Temple and Schur bounds for Mn₃Ni₂ as an open chain of 5

Sites 1, 3, 5 are Mn²⁺ (s = 5/2); sites 2, 4 are Ni²⁺ (s = 1). H = Σ J Sᵢ·Sⱼ over 4 bonds (model values, cm⁻¹):
J = 16 on 1–2
J = 14 on 4–5
J = 8 on 2–3, 3–4
Bound E(S), the lowest energy of total spin S, and find the ground state's spin.

Bounds are rounded outwards (lower ones down, upper ones up), and the squared elements w and the terms of Schur's sum are rounded up. Errors and differences come from the printed numbers.

With S(…) summing spins, H is H₀ = 16 S₁·S₂ + 8 S(3,5)·S₄ plus V = 8 S₂·S₃ + 6 S₄·S₅. If S(1,2), S(3,5) and S(3,4,5) have spins a, b and c, H₀ has Kambe's levels ε = 8 a(a+1) − 4 b(b+1) + 4 c(c+1) − 94. Piece by piece,
  8 S₂·S₃ ≥ −8×1×(5/2 + 1) = −28
  6 S₄·S₅ ≥ −6×1×(5/2 + 1) = −21
So V ≥ −28 − 21 = −49.

By Weyl, a sector's nth level is at least its nth ε − 49; ρ is this bound for n = 2. Its first Kambe state has ⟨H⟩ = η ≥ E, where each bond of V adds J × projection factors × the dot product of the groups it joins. V's squared elements w to other states follow from 6j symbols, and only nonzero ones are listed. Temple gives E ≥ η − Σw/(ρ − η) if η < ρ. The Schur complement gives E ≥ L if L < ρ and Σ w/(ε − 49 − L) ≤ η − L.

S = 11/2, 27 multiplets: (a, b, c) = (3/2, 5, 4) at ε = −104, (3/2, 4, 4) at −64, (3/2, 5, 5) at −64, (5/2, 5, 4) at −64, …
  η = −104 + 8×(−2/5)×(3/5)×6 + 6×(1/2)×(−6) = −133.52, and ρ = −113.
  To (3/2, 4, 4) at −64: w = (3×8 + 25×6)²×11/5625 < 59.207
  To (3/2, 5, 5) at −64: w = 8²×1053/13750 < 4.9013
  To (5/2, 5, 4) at −64: w = 8²×2184/625 < 223.65
  To (5/2, 4, 3) at −56: w = 8²×539/486 < 70.98
  To (3/2, 4, 5) at −24: w = 8²×13/82500 < 0.010085
  To (5/2, 4, 4) at −24: w = 8²×1001/33750 < 1.8982
  To (5/2, 5, 5) at −24: w = 8²×637/13750 < 2.965
  To (5/2, 4, 5) at 16: w = 8²×637/6682500 < 0.0061008
  Temple: E ≥ −133.52 − 363.6176858/20.52 ≥ −151.25.
  Schur: L = −144.52 works, as 59.207/31.52 + 4.9013/31.52 + 223.65/31.52 + 70.98/39.52 + 0.010085/71.52 + 1.8982/71.52 + 2.965/71.52 + 0.0061008/111.52 ≤ 1.8784 + 0.1555 + 7.0955 + 1.7961 + 0.0002 + 0.0266 + 0.0415 + 0.0001 = 10.9939 ≤ 11.

S = 9/2, 36 multiplets: (a, b, c) = (3/2, 5, 4) at ε = −104, (3/2, 4, 3) at −96, (3/2, 3, 3) at −64, (3/2, 4, 4) at −64, …
  η = −104 + 8×(−2/5)×(3/5)×(1/2) + 6×(1/2)×(−6) = −122.96, and ρ = −145.
  To (3/2, 4, 3) at −96: w = 8²×847/2160 < 25.1
  To (3/2, 4, 4) at −64: w = (8 + 100×6)²×11/90000 < 45.19
  To (3/2, 5, 5) at −64: w = 8²×576/6875 < 5.363
  To (5/2, 5, 4) at −64: w = 8²×2646/625 < 271
  To (5/2, 4, 3) at −56: w = 8²×539/1080 < 31.95
  To (3/2, 4, 5) at −24: w = 8²×32/185625 < 0.01104
  To (5/2, 4, 4) at −24: w = 8²×539/15000 < 2.3
  To (5/2, 5, 5) at −24: w = 8²×819/6875 < 7.625
  To (5/2, 4, 5) at 16: w = 8²×91/371250 < 0.01569
  Temple fails, as η ≥ ρ.
  Schur: L = −146.86 works, as 25.1/1.86 + 45.19/33.86 + 5.363/33.86 + 271/33.86 + 31.95/41.86 + 0.01104/73.86 + 2.3/73.86 + 7.625/73.86 + 0.01569/113.86 ≤ 13.495 + 1.335 + 0.159 + 8.004 + 0.764 + 0.001 + 0.032 + 0.104 + 0.001 = 23.895 ≤ 23.9.

S = 7/2, 42 multiplets: (a, b, c) = (3/2, 5, 4) at ε = −104, (3/2, 4, 3) at −96, (3/2, 3, 2) at −88, (3/2, 2, 2) at −64, …
  η = −104 + 8×(−2/5)×(3/5)×(−4) + 6×(1/2)×(−6) = −114.32, and ρ = −145.
  To (3/2, 4, 3) at −96: w = 8²×11/27 < 26.075
  To (3/2, 4, 4) at −64: w = (2×8 − 25×6)²×11/5625 < 35.114
  To (3/2, 5, 5) at −64: w = 8²×63/1250 = 3.2256
  To (5/2, 5, 4) at −64: w = 8²×2079/625 < 212.89
  To (5/2, 4, 3) at −56: w = 8²×77/432 < 11.408
  To (3/2, 4, 5) at −24: w = 8²×7/67500 < 0.0066371
  To (5/2, 4, 4) at −24: w = 8²×847/30000 < 1.807
  To (5/2, 5, 5) at −24: w = 8²×126/625 < 12.903
  To (5/2, 4, 5) at 16: w = 8²×7/16875 < 0.026549
  Temple fails, as η ≥ ρ.
  Schur: L = −146.1 works, as 26.075/1.1 + 35.114/33.1 + 3.2256/33.1 + 212.89/33.1 + 11.408/41.1 + 0.0066371/73.1 + 1.807/73.1 + 12.903/73.1 + 0.026549/113.1 ≤ 23.7046 + 1.0609 + 0.0975 + 6.4318 + 0.2776 + 0.0001 + 0.0248 + 0.1766 + 0.0003 = 31.7742 ≤ 31.78.

S = 5/2, 42 multiplets: (a, b, c) = (3/2, 5, 4) at ε = −104, (3/2, 4, 3) at −96, (3/2, 3, 2) at −88, (3/2, 2, 1) at −80, …
  η = −104 + 8×(−2/5)×(3/5)×(−15/2) + 6×(1/2)×(−6) = −107.6, and ρ = −145.
  To (3/2, 4, 3) at −96: w = 8²×11/48 < 14.667
  To (3/2, 4, 4) at −64: w = (3×8 − 20×6)²×11/3600 = 28.16
  To (5/2, 5, 4) at −64: w = 8²×42/25 = 107.52
  To (5/2, 4, 3) at −56: w = 8²×77/1944 < 2.535
  To (5/2, 4, 4) at −24: w = 8²×77/5400 < 0.9126
  To (5/2, 5, 5) at −24: w = 8²×7/25 = 17.92
  To (5/2, 4, 5) at 16: w = 8²×7/12150 < 0.036873
  Temple fails, as η ≥ ρ.
  Schur: L = −145.44 works, as 14.667/0.44 + 28.16/32.44 + 107.52/32.44 + 2.535/40.44 + 0.9126/72.44 + 17.92/72.44 + 0.036873/112.44 ≤ 33.3341 + 0.8681 + 3.3145 + 0.0627 + 0.0126 + 0.2474 + 0.0004 = 37.8398 ≤ 37.84.

Diagonalization certifies −139.7352 ≤ E(11/2) ≤ −139.7351. Errors from that upper end, relative to η − E ≈ −133.52 + 139.7351 = 6.2151, with Schur and Ritz keeping the lowest Kambe states exactly:
  Weyl: ≥ −153 (213%)
  Temple: ≥ −151.25 (185%)
  1 state: ≥ −144.52 (77%), ≤ −133.52 (100%)
  4 states: ≥ −140.82 (17%), ≤ −138.40 (21%)
  5 states: ≥ −139.96 (3.6%), ≤ −139.31 (6.8%)
  10 states: ≥ −139.787 (0.84%), ≤ −139.56 (2.8%)
  16 states: ≥ −139.7388 (0.060%), ≤ −139.721 (0.23%)
Second-order perturbation theory, −133.52 − 59.207/40 − 4.9013/40 − 223.65/40 − 70.98/48 − 0.010085/80 − 1.8982/80 − 2.965/80 − 0.0061008/120 ≈ −142.25, is too low by 40% of η − E.

For other spins Weyl gives E(3/2) ≥ −145 from (3/2, 4, 3), E(1/2) ≥ −137 from (3/2, 3, 2), E(13/2) ≥ −113 from (3/2, 5, 5), and no less for the rest. Schur improves that to E(3/2) ≥ −137.71. That leaves S = 5/2, 7/2, 9/2 and 11/2 open. With every sector diagonalized, E(11/2) ≤ −139.7351 and any other spin has E ≥ −133.808, so 11/2 is lowest, by at least 5.9271 cm⁻¹.